Moment hierarchy for a compass–Heisenberg-type model on a six-coordinated tetragonal net, K = (−1, −1), J = −0.2

Spins 1/2 with Pauli matrices σ = (X, Y, Z) sit on an infinite six-coordinated tetragonal net. Its 3D cell has eight sites (A1 to A8), and A6(1,0,0) is A6 shifted by (1,0,0) cells. Each cell's 24 bonds form two symmetry classes:
class 1, K₁ = −1: x-bonds A1–A8, A2–A6(1,0,0), A3–A4, A5–A7; y-bonds A1–A8(0,1,0), A2–A6, A3–A4(0,−1,0), A5–A7(1,0,0) (making chains)
class 2, K₂ = −1: z-bonds A1–A2, A1–A2(1,1,1), A1–A5, A1–A5(0,1,1), A2–A3, A2–A3(−1,0,−1), A3–A5, A3–A5(0,0,1), A4–A6(1,1,0), A4–A6(2,1,1), A4–A7(1,0,0), A4–A7(1,0,1), A6–A8, A6–A8(−1,−1,−1), A7–A8(0,1,0), A7–A8(0,0,−1) (making separate nets)
H = Σ K σᵞᵢσᵞⱼ + J Σ σᵢ·σⱼ counts each bond once, with J = −0.2. Here γ is the bond's own axis. Bound the ground-state energy per site, e.

Bounds and proved ranges are rounded outwards (lower ends down, upper ends up). Gaps and percentages come from the printed numbers.

Let k₁, k₂ be the means of ⟨σᵞσᵞ⟩ over each class and c₁, c₂ those of ⟨σ·σ⟩ over each class. Then e = −k₁ − 2k₂ − 0.2 c₁ − 0.4 c₂. A symmetry that permutes the bonds' axes permutes X, Y and Z with them, by a rotation that includes time reversal if the permutation is odd. One bond is diagonal in Bell states, with levels 1.6, 0.8, −1.2, −1.2. Term by term, e ≥ −3 × 1.2 = −3.6000.

Any state bounds e from above. These repeat a unit along the given cell vectors, perhaps with commuting or disjoint gates on top, so that interval arithmetic can evaluate them on the infinite lattice.
optimized unit | repeated by | e ≤
eight unentangled spins | (1,0,0) (0,1,0) (0,0,1) | −2.6 + 10⁻⁶
eight spins with 24 commuting gates exp(−iθSᶻSᶻ), one a bond, in local axes | (1,0,0) (0,1,0) (0,0,1) | −2.6497
one 16-site and one 8-site cluster | (1,1,3) (1,0,0) (0,1,0) | −2.6187
one 16-site cluster joined by four 4-site gates | (1,1,2) (1,0,0) (0,1,0) | −2.6436

The matrix ⟨P†Q⟩ over any list of operators is positive semidefinite in every state. A ground state averaged over symmetries keeps its energy, so entries can be equated under translations and 16 point operations, and many vanish or coincide by spin symmetries and time reversal. Optimizing over the remaining entries, or moments, is a semidefinite program, whose dual certificate is verified in interval arithmetic. The list is centred on A1, with 1 included, and reach is the sum of an operator's sites' distances from the centre, in bonds. For example, with A1, A8, A8(0,1,0), A2 as sites 0 to 3, the matrix's real part includes
P \ Q | X₀ | X₁ | X₂ | iZ₀Y₂ | iZ₀Y₃
X₀ | 1 | k₁ | ⟨X₀X₂⟩ | k₁ | ⟨Y₀Y₃⟩
X₁ | k₁ | 1 | ⟨X₁X₂⟩ | 0 | 0
X₂ | ⟨X₀X₂⟩ | ⟨X₁X₂⟩ | 1 | −⟨Z₀Z₂⟩ | 0
iZ₀Y₂ | k₁ | 0 | −⟨Z₀Z₂⟩ | 1 | ⟨Y₂Y₃⟩
iZ₀Y₃ | ⟨Y₀Y₃⟩ | 0 | 0 | ⟨Y₂Y₃⟩ | 1

rung | operators added (how many) | moments | e ≥ | relative gap to −2.6497 | uncertified k₁, k₂, c₁, c₂ | seconds
1 | X, Y, Z to reach 1 (21); H's own bond strings to reach 1 (18) | 28 | −2.7024 | 2.0% | 0.20, 0.96, 0.98, 0.97 | <0.1
2 | X, Y, Z to reach 3 (297) | 681 | −2.6962 | 1.8% | 0.19, 0.96, 0.98, 0.98 | 0.5
3 | other Pauli strings on bonds to reach 1 (36) | 681 | −2.6571 | 0.28% | 0.11, 0.98, 0.99, 0.98 | 0.6
4 | X, Y, Z to reach 4 (711); other Pauli strings on bonds to reach 3 (216) | 3561 | −2.6549 | 0.20% | 0.11, 0.98, 0.99, 0.98 | 25

Starting from rung 3's −2.6571, each group of operators is either dropped or extended by one shell, and the extensions' gains were used to choose rung 4:
operators | e ≥ if dropped | next reach (how many) | moments | e ≥ if extended
X, Y, Z | −2.7024 | 4 (711) | 1571 | −2.6553
H's own bond strings | −2.6571 | 3 (108) | 2182 | −2.6571
other Pauli strings on bonds | −2.6962 | 3 (216) | 2671 | −2.6553
Dropping X, Y, Z costs most, 0.0453 or 612% of that rung's gap.

Rung 4 raises the −3.6000 found by hand to −2.6549, with a separate certificate that isn't printed. So −2.6549 ≤ e ≤ −2.6497, which is 0.0497 to 0.0549 below the unentangled state's −2.6. Minimizing and maximizing a mean under rung 3 and e ≤ −2.6497 bounds it too.
symmetry-averaged mean | rung 4, uncertified | best trial state | proved range
k₁ | 0.110 | 0.099 | 0.073 to 0.156
k₂ | 0.977 | 0.980 | 0.956 to 0.991
c₁ | 0.990 | 0.990 | not run
c₂ | 0.981 | 0.980 | 0.958 to 0.994

At other values of J, rung 3 and a state with commuting gates, its repeating unit and angles chosen afresh for each row, give these bounds, beside the rung's uncertified means:
J | e ≥ | e ≤ | relative gap | k₁ | k₂ | c₁ | c₂
−0.8 | −4.4389 | −4.4311 | 0.18% | 0.08 | 0.99 | 1.00 | 0.99
−0.6 | −3.8433 | −3.8356 | 0.20% | 0.09 | 0.99 | 0.99 | 0.99
−0.4 | −3.2490 | −3.2415 | 0.23% | 0.10 | 0.98 | 0.99 | 0.99
0 | −2.0717 | −2.0620 | 0.47% | 0.14 | 0.96 | 0.14 | 0.96
0.2 | −1.8308 | −1.8263 | 0.25% | 0.10 | 0.98 | −0.79 | 0.98
0.6 | −1.4560 | −1.4045 | 3.7% | −0.40 | 0.15 | −1.29 | −0.66